Order of two Bloch levels at Γ in a square lattice with plane group p4gm

A particle in the infinite continuum has H = −∇² + V, with

V = 0.5 C₁ + 0.8 C₂
C₁ = sin 2x sin y − sin x sin 2y
C₂ = cos 2x cos 2y

Lengths are in units of a/2π and energies of (2πħ/a)²/2m, for a square of side a. Reciprocal vectors G = (h, j) have integer entries, and |G|² = h² + j².

At Bloch vector k = (0, 0), sector A is even under (x, y) → (−y + π, −x + π), and odd under (−x + π, y + π). Sector B is odd under (−x + π, y + π) and (−y + π, −x + π). Bound their lowest levels, E_A and E_B, and Δ = E_B − E_A.

Bounds are rounded outwards (lower ones down, upper ones up). Percentages, and bounds on Δ for this V, come from the printed numbers.

Term by term V ≥ −(0.5×2 + 0.8×1) = −1.8, and subdividing the cell proves V ≥ v = −0.958.

Sector A has symmetrized waves of kinetic energy 1, 2, 5, …, of which eight are needed.

function | kinetic energy t | mean square
f₁ = cos x − cos y | 1 | 1
f₂ = sin x sin y | 2 | 1/4
f₃ = cos 2x cos y − cos x cos 2y | 5 | 1/2
f₄ = sin 2x sin 2y | 8 | 1/4
f₅ = cos 3x − cos 3y | 9 | 1
f₆ = sin 3x sin y + sin x sin 3y | 10 | 1/2
f₇ = cos 3x cos 2y − cos 2x cos 3y | 13 | 1/2
f₈ = sin 3x sin 3y | 18 | 1/4

C₁f₁ = f₂ − f₄ + (1/2) f₆
C₂f₁ = −(1/2) f₃ + (1/2) f₇
Vf₁ = 0.5 f₂ − 0.4 f₃ − 0.5 f₄ + 0.25 f₆ + 0.4 f₇
C₁f₂ = (1/4) f₁ + (1/4) f₃ − (1/4) f₅ + (1/4) f₇
C₂f₂ = (1/4) f₂ − (1/4) f₆ + (1/4) f₈
Vf₂ = 0.125 f₁ + 0.2 f₂ + 0.125 f₃ − 0.125 f₅ − 0.2 f₆ + 0.125 f₇ + 0.2 f₈

So f₁ has energy θ = 1, and squared couplings (after normalization) w₂ = 0.5²/4 = 0.0625, w₃ = 0.4²/2 = 0.08, w₄ = 0.5²/4 = 0.0625, w₆ = 0.25²/2 = 0.03125 and w₇ = 0.4²/2 = 0.08. Orthogonal to f₁ and f₂, H ≥ t + v ≥ 5 − 0.958 = 4.042. So E = 0.896 is a lower bound if the Schur complement of H − E on f₁ and f₂ is nonnegative. Each other function lowers that by at most the product of its couplings over t + v − E, which leaves [[a, b], [b, c]], with
a = 0.104 − 0.08/3.146 − 0.0625/6.146 − 0.03125/8.146 − 0.08/11.146 ≥ 0.0573
c = 0.326 − 0.0078125/3.146 − 0.015625/7.146 − 0.02/8.146 − 0.0078125/11.146 − 0.01/16.146 ≥ 0.3175
|b| = |0.125 + 0.025/3.146 + 0.025/8.146 − 0.025/11.146| ≤ 0.1338
As a > 0 and ac ≥ b², E_A ≥ 0.896. From above, f₁ + u f₂ has energy (1 + 0.25 u + 0.55 u²)/(1 + 0.25 u²), and u = −0.4 gives E_A ≤ 0.950.

Sector B starts at t = 1, 5, 9, …, of which eight are needed.

function | t | mean square
g₁ = cos x + cos y | 1 | 1
g₂ = cos 2x cos y + cos x cos 2y | 5 | 1/2
g₃ = cos 3x + cos 3y | 9 | 1
g₄ = sin 3x sin y − sin x sin 3y | 10 | 1/2
g₅ = cos 3x cos 2y + cos 2x cos 3y | 13 | 1/2
g₆ = cos 4x cos y + cos x cos 4y | 17 | 1/2
g₇ = sin 4x sin 2y − sin 2x sin 4y | 20 | 1/2
g₈ = cos 4x cos 3y + cos 3x cos 4y | 25 | 1/2

C₁g₁ = (1/2) g₄
C₂g₁ = (1/2) g₂ + (1/2) g₅
Vg₁ = 0.4 g₂ + 0.25 g₄ + 0.4 g₅
C₁g₂ = −(1/2) g₄ + (1/4) g₇
C₂g₂ = (1/4) g₁ + (1/4) g₃ + (1/4) g₆ + (1/4) g₈
Vg₂ = 0.2 g₁ + 0.2 g₃ − 0.25 g₄ + 0.2 g₆ + 0.125 g₇ + 0.2 g₈

Here θ = 1, and w₂ = 0.4²/2 = 0.08, w₄ = 0.25²/2 = 0.03125 and w₅ = 0.4²/2 = 0.08. Keeping g₁ and g₂, with E = 0.9681 below 9 − 0.958:
a = 0.0319 − 0.03125/8.0739 − 0.08/11.0739 ≥ 0.0208
c = 2.01595 − 0.04/7.0739 − 0.03125/8.0739 − 0.02/15.0739 − 0.0078125/18.0739 − 0.02/23.0739 ≥ 2.00379
|b| = |0.2 + 0.03125/8.0739| ≤ 0.20388
As a > 0 and ac ≥ b², E_B ≥ 0.9681. From above, g₁ + u g₂ has energy (1 + 0.4 u + 2.5 u²)/(1 + 0.5 u²), and u = −0.1 gives E_B ≤ 0.9801.

So far 0.0181 ≤ Δ ≤ 0.0841, which already puts A lower. Now let P project on a sector's n functions of least kinetic energy, listed above or not. Ritz's upper bound ignores the rest. Schur's lower bound keeps the couplings to them, but lowers V to −0.958 among them. Aronszajn's lowers W = V + 0.958 ≥ 0 to WP(PWP)⁻¹PW, and also bounds the second level, which Temple's inequality needs.

sector | n | Ritz (upper) | Schur | Aronszajn | Temple | (upper − best lower)/splitting | time
A | 1 | 1.00 | 0.74 | 0.78 | −0.15 | 352% | 3 ms
A | 3 | 0.927 | 0.904 | 0.904 | 0.791 | 37% | 3 ms
A | 7 | 0.90689 | 0.90665 | 0.90665 | 0.90390 | 0.38% | 3 ms
A | 16 | 0.90666633 | 0.90666600 | 0.90666600 | 0.90665662 | 0.00053% | 3 ms
B | 1 | 1.000 | 0.962 | 0.964 | 0.939 | 58% | 3 ms
B | 3 | 0.981 | 0.968 | 0.968 | 0.950 | 21% | 3 ms
B | 7 | 0.969265 | 0.969253 | 0.969253 | 0.969195 | 0.019% | 3 ms
B | 16 | 0.96925405 | 0.96925404 | 0.96925404 | 0.96925403 | 1.6×10⁻⁵% | 3 ms

Hence 0.06258771 ≤ Δ ≤ 0.06258805, and A is lower. Among all the levels at this k (uncertified), E_A is band 2 and E_B is band 5.

First-order perturbation theory gives Δ = 0, missing the splitting. Second order gives 1 − 0.0625/1 − 0.08/4 − 0.0625/7 − 0.03125/9 − 0.08/12 ≈ 0.89843 for A, which is provably too low, by about 13% of |Δ|. For B it gives 1 − 0.08/4 − 0.03125/9 − 0.08/12 ≈ 0.96986, which is provably too high, by about 0.97% of |Δ|.

With λV in place of V, the two unrounded second-order sums predict Δ ≈ 0.07143 λ².

λ | predicted | certified Δ
−1 | 0.0714 | [0.0728, 0.0729]
0.25 | 0.00446 | [0.00435, 0.00436]
0.5 | 0.0179 | [0.0168, 0.0169]
1 | 0.0714 | [0.0625, 0.0626]
2 | 0.286 | [0.209, 0.210]
4 | 1.14 | [0.574, 0.575]